Spectral gap of a quantum graph with 14 vertices and 21 wires

The wires are AB, AL, BC, BF, CE, DJ, DK, EH, EK, FG, GI, GJ, HI, IK, IL, LN of length 1; AI, CD, CF, HK, JM of length 2. The Hamiltonian is −d²/dx², with ψ continuous and outgoing slopes that add up to zero at each vertex, so λ₁ = 0. Bound the gap λ₂. How far does it rise when two vertices are merged?

Bounds are rounded outwards (lower ones down, upper ones up). Percentages and ratios come from the printed bounds.

Cutting JM or LN disconnects the graph, so rearrangement compares it only with an interval of the same length 26 (Nicaise): λ₂ ≥ π²/676 ≥ 0.0146.

From above, take ψ linear on each wire, with A = −2, B = −1, C = 0, D = 2, E = −1, F = 0, G = 1, H = −1, I = −1, J = 4, K = 0, L = −2, M = 8, N = −3.

wire | ℓ | ∫ψ′² | ∫ψ | ∫ψ²
AB | 1 | 1 | −3/2 | 7/3
AI | 2 | 1/2 | −3 | 14/3
AL | 1 | 0 | −2 | 4
BC | 1 | 1 | −1/2 | 1/3
BF | 1 | 1 | −1/2 | 1/3
CD | 2 | 2 | 2 | 8/3
CE | 1 | 1 | −1/2 | 1/3
CF | 2 | 0 | 0 | 0
DJ | 1 | 4 | 3 | 28/3
DK | 1 | 4 | 1 | 4/3
EH | 1 | 0 | −1 | 1
EK | 1 | 1 | −1/2 | 1/3
FG | 1 | 1 | 1/2 | 1/3
GI | 1 | 4 | 0 | 1/3
GJ | 1 | 9 | 5/2 | 7
HI | 1 | 0 | −1 | 1
HK | 2 | 1/2 | −1 | 2/3
IK | 1 | 1 | −1/2 | 1/3
IL | 1 | 1 | −3/2 | 7/3
JM | 2 | 8 | 12 | 224/3
LN | 1 | 1 | −5/2 | 19/3
all | 26 | 41 | 5 | 359/3

With its mean removed, λ₂ ≤ 41/(359/3 − 5²/26) = 3198/9259 ≤ 0.3454.

On all such functions, ∫ψ′² − 0.33∫ψ² has the diagonal (2.06, 2.67, 2.34, 2.06, 2.67, 2.06, 2.67, 2.06, 3.84, 2.06, 2.95, 2.67, 0.28, 0.89) and the off-diagonals −1.055 for ℓ = 1 and −0.61 for ℓ = 2. Of its pivots 2.06, 2.13, 1.82, 1.86, 1.99, 0.486, 0.379, −0.673, 34.8, 2.92, 3.99, 2.04, 0.045, 0.014, one is negative, so these functions' gap exceeds 0.33. The rest of a general ψ vanishes at the vertices, adds its energy without a cross term, and costs at least π²/4. By Cauchy–Schwarz, 1/λ₂ ≤ 1/0.33 + 4/π², so λ₂ ≥ 0.2910. Dividing the wires into equal elements, the same two arguments give:

length | nodes | lower | upper | width/upper | time
1 | 19 | 0.3035 | 0.3133 | 3.1% | 1 ms
1/2 | 45 | 0.3049 | 0.3074 | 0.81% | 2 ms
1/4 | 97 | 0.30525 | 0.30585 | 0.20% | 6 ms
1/8 | 201 | 0.30532 | 0.30548 | 0.052% | 30 ms

On a wire of length ℓ, a solution of energy k² is fixed by its end values, which allows an exact count. The number of levels below k² is Σ⌊kℓ/π⌋ plus the number of negative Gaussian pivots of the vertex matrix with diagonal Σ cot kℓ and off-diagonals −1/sin kℓ.

Here every kℓ is below π, so only the pivots count.

k | pivots, A to N | count
0.55259 | 3.75, 3.90, 3.32, 3.37, 3.65, 0.933, 0.975, 0.246, −185, 5.76, 7.58, 3.75, 0.075, 8.6×10⁻⁶ | 1
0.5526 | 3.75, 3.90, 3.32, 3.37, 3.65, 0.933, 0.974, 0.244, −187, 5.76, 7.58, 3.75, 0.075, −0.00036 | 2

The count alone gives 0.305355 ≤ λ₂ ≤ 0.305367, and its lower bound is 21 times the first one.

Merging is one constraint, so the new gap lies between λ₂ and λ₃. The same count gives λ₃ ≤ 0.4991, and is repeated for seven of the 91 pairs, starting where the trial ψ differs most.

merged | trial ψ at its vertices | new λ₂ ≥ | new λ₂ ≤ | change of midpoint
M with N | 8, −3 | 0.48286 | 0.48287 | +58%
D with M | 2, 8 | 0.39437 | 0.39438 | +29%
J with M | 4, 8 | 0.37078 | 0.37079 | +21%
A with K | −2, 0 | 0.31714 | 0.31715 | +3.9%
H with N | −1, −3 | 0.31082 | 0.31084 | +1.8%
C with G | 0, 1 | 0.31685 | 0.31686 | +3.8%
I with K | −1, 0 | 0.31095 | 0.31096 | +1.8%

Among these, the largest rise is 58%, for M with N.